Critical couplings of the square well, from Birman–Schwinger traces

In the continuum in three dimensions, H = −∇² − g v(r) (ħ = 1, mass ½), with v(r) = 1 for r < 1 and v = 0 beyond. Bound states with ℓ = 3 appear at couplings g₁ < g₂ < …. Bound the first two from the sums Tₙ = Σⱼ gⱼ⁻ⁿ, then repeat for ℓ = 4 and for ℓ = 5.

Bounds are rounded outwards (lower ones down, upper ones up). Percentages come from the printed numbers.

At zero energy the radial function is r³f, with f″ + 8f′/r = −g v f and f(0) = 1. It joins 1/r⁴ at r = 1 when the Jost function D(g) = f(1) + f′(1)/7 vanishes. In f = Σ(−g)ⁿfₙ, with f₀ = 1, the step from v fₙ to fₙ₊₁ turns r^p into r^(p+2)/((p + 2)(p + 9)). With D = Σ(−g)ⁿdₙ, so that dₙ₊₁ = ∫₀¹ r v fₙ dr/7:

v f₀ = 1
f₁ = r²/18
d₁ = 1/14 ≈ 0.07142857
v f₁ = r²/18
f₂ = r⁴/792
d₂ = 1/504 ≈ 0.001984127
v f₂ = r⁴/792
f₃ = r⁶/61776
d₃ = 1/33264 ≈ 0.00003006253
v f₃ = r⁶/61776
f₄ = r⁸/7413120
d₄ = 1/3459456 ≈ 2.890628×10⁻⁷
d₅ = 1/518918400, d₆ = 1/105859353600

Decimals are shown rounded, and later steps use unrounded values. D is the determinant Π(1 − g/gⱼ) of a positive kernel, so T₁ = d₁, T₂ = d₁T₁ − 2d₂, and so on by Newton's identities:

T₂ = 1/196 − 1/252 = 1/882 ≈ 0.001133787
T₃ = 1/12348 − 1/7056 + 1/11088 = 1/33957 ≈ 0.00002944901
T₄ = 1/475398 − 1/444528 + 1/465696 − 1/864864 = 47/55621566 ≈ 8.449960×10⁻⁷
T₅ ≈ 2.499887×10⁻⁸, T₆ ≈ 7.476002×10⁻¹⁰

Positivity means Tₙ^(−1/n) < g₁ < Tₙ₋₁/Tₙ. By Bonferroni's inequalities, the first zero of D cut off at order n is a lower bound for odd n and an upper one for even n. A validated node count gives 33.2174 < g₁ < 33.2175, and brackets give each printed bound's relative error, from the middle of that interval.

n | Tₙ^(−1/n) | Tₙ₋₁/Tₙ | zero at order n
1 | 14.0 (58%) | none | 14.0 (58%)
2 | 29.6 (11%) | 63.0 (90%) | none
3 | 32.38 (2.5%) | 38.5 (16%) | 24.4 (27%)
4 | 32.98 (0.71%) | 34.9 (5.1%) | none
5 | 33.144 (0.22%) | 33.81 (1.8%) | 31.9 (4.0%)
6 | 33.193 (0.074%) | 33.44 (0.67%) | 33.46 (0.73%)

Four traces also define a 2×2 Ritz problem, (T₁ − gT₂)(T₃ − gT₄) = (T₂ − gT₃)², or g² − 297g + 9009 = 0. Its roots G₁ ≈ 34.29295 and G₂ ≈ 262.71 give g₁ ≤ 34.3, 1.6 times closer than T₃/T₄, and g₂ ≤ 263. Taking G₂⁻⁴ ≈ 2.10×10⁻¹⁰ out of T₄ raises that trace's bound from 32.9827 to g₁ ≥ 32.9847, which removes 0.85% of its error. Taking G₁⁻³ ≈ 0.0000247962 out of T₃ gives g₂ ≥ 59.9, which is 28% below the node count's g₂ ≈ 82.719.

For ℓ = 4, the divisor is (p + 2)(p + 11) and D = f(1) + f′(1)/9:
v f₀ = 1
f₁ = r²/22
d₁ = 1/18 ≈ 0.05555556
v f₁ = r²/22
f₂ = r⁴/1144
d₂ = 1/792 ≈ 0.001262626
v f₂ = r⁴/1144
f₃ = r⁶/102960
d₃ = 1/61776 ≈ 0.00001618752
v f₃ = r⁶/102960
f₄ = r⁸/14002560
d₄ = 1/7413120 ≈ 1.348960×10⁻⁷
T₂ = 1/324 − 1/396 = 1/1782 ≈ 0.0005611672
T₃ = 1/32076 − 1/14256 + 1/20592 = 1/104247 ≈ 9.592602×10⁻⁶
T₄ = 1/1876446 − 1/1411344 + 1/1111968 − 1/1853280 = 19/103204530 ≈ 1.841004×10⁻⁷
Then g² − 429g + 19305 = 0, so 48.27 ≤ g₁ ≤ 51.1 and, from T₃, 78 ≤ g₂ ≤ 378.

For ℓ = 5, the divisor is (p + 2)(p + 13) and D = f(1) + f′(1)/11:
v f₀ = 1
f₁ = r²/26
d₁ = 1/22 ≈ 0.04545455
v f₁ = r²/26
f₂ = r⁴/1560
d₂ = 1/1144 ≈ 0.0008741259
v f₂ = r⁴/1560
f₃ = r⁶/159120
d₃ = 1/102960 ≈ 9.712510×10⁻⁶
v f₃ = r⁶/159120
f₄ = r⁸/24186240
d₄ = 1/14002560 ≈ 7.141551×10⁻⁸
T₂ = 1/484 − 1/572 = 1/3146 ≈ 0.0003178640
T₃ = 1/69212 − 1/25168 + 1/34320 = 1/259545 ≈ 3.852896×10⁻⁶
T₄ = 1/5709990 − 1/3599024 + 1/2265120 − 1/3500640 = 67/1261907790 ≈ 5.309421×10⁻⁸
Then g² − 585g + 36465 = 0, so 65.8 ≤ g₁ ≤ 71.0 and, from T₃, 98 ≤ g₂ ≤ 515.

In these two cases node counts give g₁ ≈ 48.831 and 66.954, and g₂ ≈ 108.52 and 137.00, so g₂/g₁ goes from 2.49 to 2.22 and 2.05. Bargmann's 1/T₁ now falls short of g₁ by 63% and 67%, and T₂^(−1/2) by 14% and 16%. These intervals don't order the second ℓ = 3 level and the first ℓ = 5 level, which the node count puts at g ≈ 82.719 and 66.954.